Spectral gap of a quantum graph with 14 vertices and 20 wires

The wires are AB, AC, AK, BC, BD, CD, CE, CJ, DF, DG, EH, EL, FG, FJ, GM, HI, HJ, IK, IN, JK of length 1. The Hamiltonian is −d²/dx², with ψ continuous and outgoing slopes that add up to zero at each vertex, so λ₁ = 0. Bound the gap λ₂. How far does it rise when two vertices are merged?

Bounds are rounded outwards (lower ones down, upper ones up). Percentages and ratios come from the printed bounds.

Cutting EL, GM or IN disconnects the graph, so rearrangement compares it only with an interval of the same length 20 (Nicaise): λ₂ ≥ π²/400 ≥ 0.0246.

From above, take ψ linear on each wire, with A = −1, B = 2, C = 0, D = 5, E = −4, F = 5, G = 9, H = −5, I = −8, J = −1, K = −4, L = −5, M = 11, N = −9.

wire | ℓ | ∫ψ′² | ∫ψ | ∫ψ²
AB | 1 | 9 | 1/2 | 1
AC | 1 | 1 | −1/2 | 1/3
AK | 1 | 9 | −5/2 | 7
BC | 1 | 4 | 1 | 4/3
BD | 1 | 9 | 7/2 | 13
CD | 1 | 25 | 5/2 | 25/3
CE | 1 | 16 | −2 | 16/3
CJ | 1 | 1 | −1/2 | 1/3
DF | 1 | 0 | 5 | 25
DG | 1 | 16 | 7 | 151/3
EH | 1 | 1 | −9/2 | 61/3
EL | 1 | 1 | −9/2 | 61/3
FG | 1 | 16 | 7 | 151/3
FJ | 1 | 36 | 2 | 7
GM | 1 | 4 | 10 | 301/3
HI | 1 | 9 | −13/2 | 43
HJ | 1 | 16 | −3 | 31/3
IK | 1 | 16 | −6 | 112/3
IN | 1 | 1 | −17/2 | 217/3
JK | 1 | 9 | −5/2 | 7
all | 20 | 199 | −5/2 | 1441/3

With its mean removed, λ₂ ≤ 199/(1441/3 − (−5/2)²/20) = 9552/23041 ≤ 0.4146.

On all such functions, ∫ψ′² − 0.39∫ψ² has the diagonal (2.61, 2.61, 4.35, 3.48, 2.61, 2.61, 2.61, 2.61, 2.61, 3.48, 2.61, 0.87, 0.87, 0.87) and the off-diagonals −1.065 for ℓ = 1. Of its pivots 2.61, 2.18, 2.88, 1.84, 1.98, 1.92, 0.304, 1.49, 1.85, −27.5, 3.63, 0.468, 0.265, 0.093, one is negative, so these functions' gap exceeds 0.39. The rest of a general ψ vanishes at the vertices, adds its energy without a cross term, and costs at least π². By Cauchy–Schwarz, 1/λ₂ ≤ 1/0.39 + 1/π², so λ₂ ≥ 0.3751. Dividing the wires into equal elements, the same two arguments give:

length | nodes | lower | upper | width/upper | time
1 | 14 | 0.393 | 0.410 | 4.1% | 2 ms
1/2 | 34 | 0.3959 | 0.4000 | 1.0% | 3 ms
1/4 | 74 | 0.39647 | 0.39748 | 0.25% | 6 ms
1/8 | 154 | 0.39660 | 0.39686 | 0.066% | 20 ms

On a wire of length ℓ, a solution of energy k² is fixed by its end values, which allows an exact count. The number of levels below k² is Σ⌊kℓ/π⌋ plus the number of negative Gaussian pivots of the vertex matrix with diagonal Σ cot kℓ and off-diagonals −1/sin kℓ.

Here every kℓ is below π, so only the pivots count.

k | pivots, A to N | count
0.6298 | 4.12, 3.42, 4.48, 2.78, 3.04, 2.93, 0.097, −2.54, 5.25, 139, 5.27, 0.704, 0.359, 5.2×10⁻⁵ | 1
0.62981 | 4.12, 3.42, 4.48, 2.78, 3.04, 2.93, 0.097, −2.56, 5.24, 139, 5.27, 0.704, 0.359, −6.4×10⁻⁵ | 2

The count alone gives 0.396648 ≤ λ₂ ≤ 0.396661, and its lower bound is 16 times the first one.

Merging is one constraint, so the new gap lies between λ₂ and λ₃. The same count gives λ₃ ≤ 0.7273, and is repeated for seven of the 91 pairs, starting where the trial ψ differs most.

merged | trial ψ at its vertices | new λ₂ ≥ | new λ₂ ≤ | change of midpoint
M with N | 11, −9 | 0.64314 | 0.64315 | +62%
E with G | −4, 9 | 0.55217 | 0.55218 | +39%
G with J | 9, −1 | 0.58547 | 0.58548 | +48%
B with H | 2, −5 | 0.47574 | 0.47575 | +20%
C with H | 0, −5 | 0.46529 | 0.46530 | +17%
I with K | −8, −4 | 0.42964 | 0.42965 | +8.3%
B with C | 2, 0 | 0.40679 | 0.40680 | +2.6%

Among these, the largest rise is 62%, for M with N.